Sums of squares for the J₁–J₂ Heisenberg chain

Each site n ∈ ℤ has a spin ½, with Pauli matrices Xₙ, Yₙ, Zₙ, and

H = Σₙ [−XₙXₙ₊₁ − YₙYₙ₊₁ − ZₙZₙ₊₁ + XₙXₙ₊₂ + YₙYₙ₊₂ + ZₙZₙ₊₂].

Bound the ground-state energy per site, e, by writing H as a constant plus squares.

Bounds are rounded outwards (lower ones down, upper ones up), but values after ≈ are rounded to the nearest. Gaps come from the printed numbers.

Term by term, e ≥ −6. Anticommuting terms do better: (−X₁X₂ + Y₁Y₃ − Z₂Z₃)² = 3 and (X₁X₃ − Y₂Y₃ + Z₃Z₅)² = 3, so e ≥ −√3 − √3 ≥ −3.465.

A square A†A has a nonnegative mean, and a Pauli string's lies in [−1, 1]. Write ≃ for equality once summed over translates.
A = 10 − 3X₂X₃ − 3Z₂Z₃ − 2Y₃Y₄ + 4X₁X₃ + 4Z₁Z₃ + 6Y₃Y₅ has A†A = 190 − 24X₁X₂ − 24Z₁Z₂ − 60X₂X₃ − 18Y₂Y₃ − 60Z₂Z₃ − 40Y₃Y₄ − 24Y₄Y₅ + 80X₁X₃ − 32Y₁Y₃ + 80Z₁Z₃ + 120Y₃Y₅ ≃ 190 − 84X₁X₂ − 82Y₁Y₂ − 84Z₁Z₂ + 80X₁X₃ + 88Y₁Y₃ + 80Z₁Z₃.
The summand of H is then ≃ (1/84) A†A − 95/42 − (1/42) Y₁Y₂ + (1/21) X₁X₃ − (1/21) Y₁Y₃ + (1/21) Z₁Z₃, so e ≥ −95/42 − 1/42 − 1/21 − 1/21 − 1/21 = −17/7 ≈ −2.4286.

A better choice:
B = 12 − 2X₂X₃ − 2Z₂Z₃ − 2Y₃Y₄ + 5X₁X₃ + 5Z₁Z₃ + 8Y₃Y₅ has B†B = 270 − 20X₁X₂ − 20Z₁Z₂ − 48X₂X₃ − 8Y₂Y₃ − 48Z₂Z₃ − 48Y₃Y₄ − 32Y₄Y₅ + 120X₁X₃ − 50Y₁Y₃ + 120Z₁Z₃ + 192Y₃Y₅ ≃ 270 − 68X₁X₂ − 88Y₁Y₂ − 68Z₁Z₂ + 120X₁X₃ + 142Y₁Y₃ + 120Z₁Z₃.
C = 8 − 6X₁X₂ − 5Y₁Y₂ − 6Z₁Z₂ − 6X₂X₃ − 5Y₂Y₃ − 6Z₂Z₃ + 4X₁X₃ + 4Z₁Z₃ has C†C = 290 − 204X₁X₂ − 152Y₁Y₂ − 204Z₁Z₂ − 204X₂X₃ − 152Y₂Y₃ − 204Z₂Z₃ + 136X₁X₃ + 18Y₁Y₃ + 136Z₁Z₃ ≃ 290 − 408X₁X₂ − 304Y₁Y₂ − 408Z₁Z₂ + 136X₁X₃ + 18Y₁Y₃ + 136Z₁Z₃.
The summand of H is then ≃ 0.00685 B†B + 0.00131 C†C − 2.2294 + 0.00028 X₁X₂ + 0.00104 Y₁Y₂ + 0.00028 Z₁Z₂ − 0.00016 X₁X₃ + 0.00372 Y₁Y₃ − 0.00016 Z₁Z₃, so e ≥ −2.23504, after subtracting the sizes of the leftover strings.

Matrix-product states of bond dimension χ give e ≤ −1.425 (χ = 2), −1.766 (χ = 4), −1.803 (χ = 8), −1.825 (χ = 16) and −1.829 (χ = 32). From its unrounded means, the best has ⟨B†B⟩ = 42.5 and ⟨C†C⟩ = 84. With their weights these contribute 0.291 + 0.110 = 0.401 to its excess of about 0.406 over −2.23504, and the leftover strings the rest. The best product state found has −1.125, which puts the correlation energy at about 0.704. Gaps to −1.829 below are fractions of that.

A semidefinite program finds the best squares built from all strings, of limited length, in a window of sites, with leftover terms of H bounded by their size:

most factors | most sites spanned | window | strings | e ≥ | gap | time
1 | 1 | 4 | 13 | −3.37501 | 220% | 0.01 s
1 | 1 | 12 | 37 | −3.37501 | 220% | 0.01 s
2 | 2 | 4 | 40 | −3.00001 | 166% | 0.02 s
2 | 2 | 10 | 112 | −3.00001 | 166% | 0.03 s
2 | 3 | 6 | 100 | −2.126 | 42% | 0.04 s
3 | 3 | 4 | 112 | −3.00001 | 166% | 0.03 s
3 | 3 | 6 | 208 | −2.08201 | 36% | 0.1 s
2 | 3 | 10 | 184 | −2.067 | 34% | 0.2 s
3 | 3 | 8 | 304 | −2.042 | 30% | 0.6 s
3 | 3 | 12 | 496 | −1.973 | 20% | 4 s
3 | 4 | 6 | 397 | −2.060 | 33% | 0.5 s
4 | 4 | 6 | 640 | −2.060 | 33% | 2 s

So −1.973 ≤ e ≤ −1.829. The lower bound comes from the row (3, 3, 12), by a separate certificate that is not printed.

uncertified mean | best row's optimum | trial state
XₙXₙ₊₁ | 0.049 | 0.033
YₙYₙ₊₁ | 0.049 | 0.035
ZₙZₙ₊₁ | 0.049 | 0.035
XₙXₙ₊₂ | −0.608 | −0.577
YₙYₙ₊₂ | −0.608 | −0.574
ZₙZₙ₊₂ | −0.608 | −0.574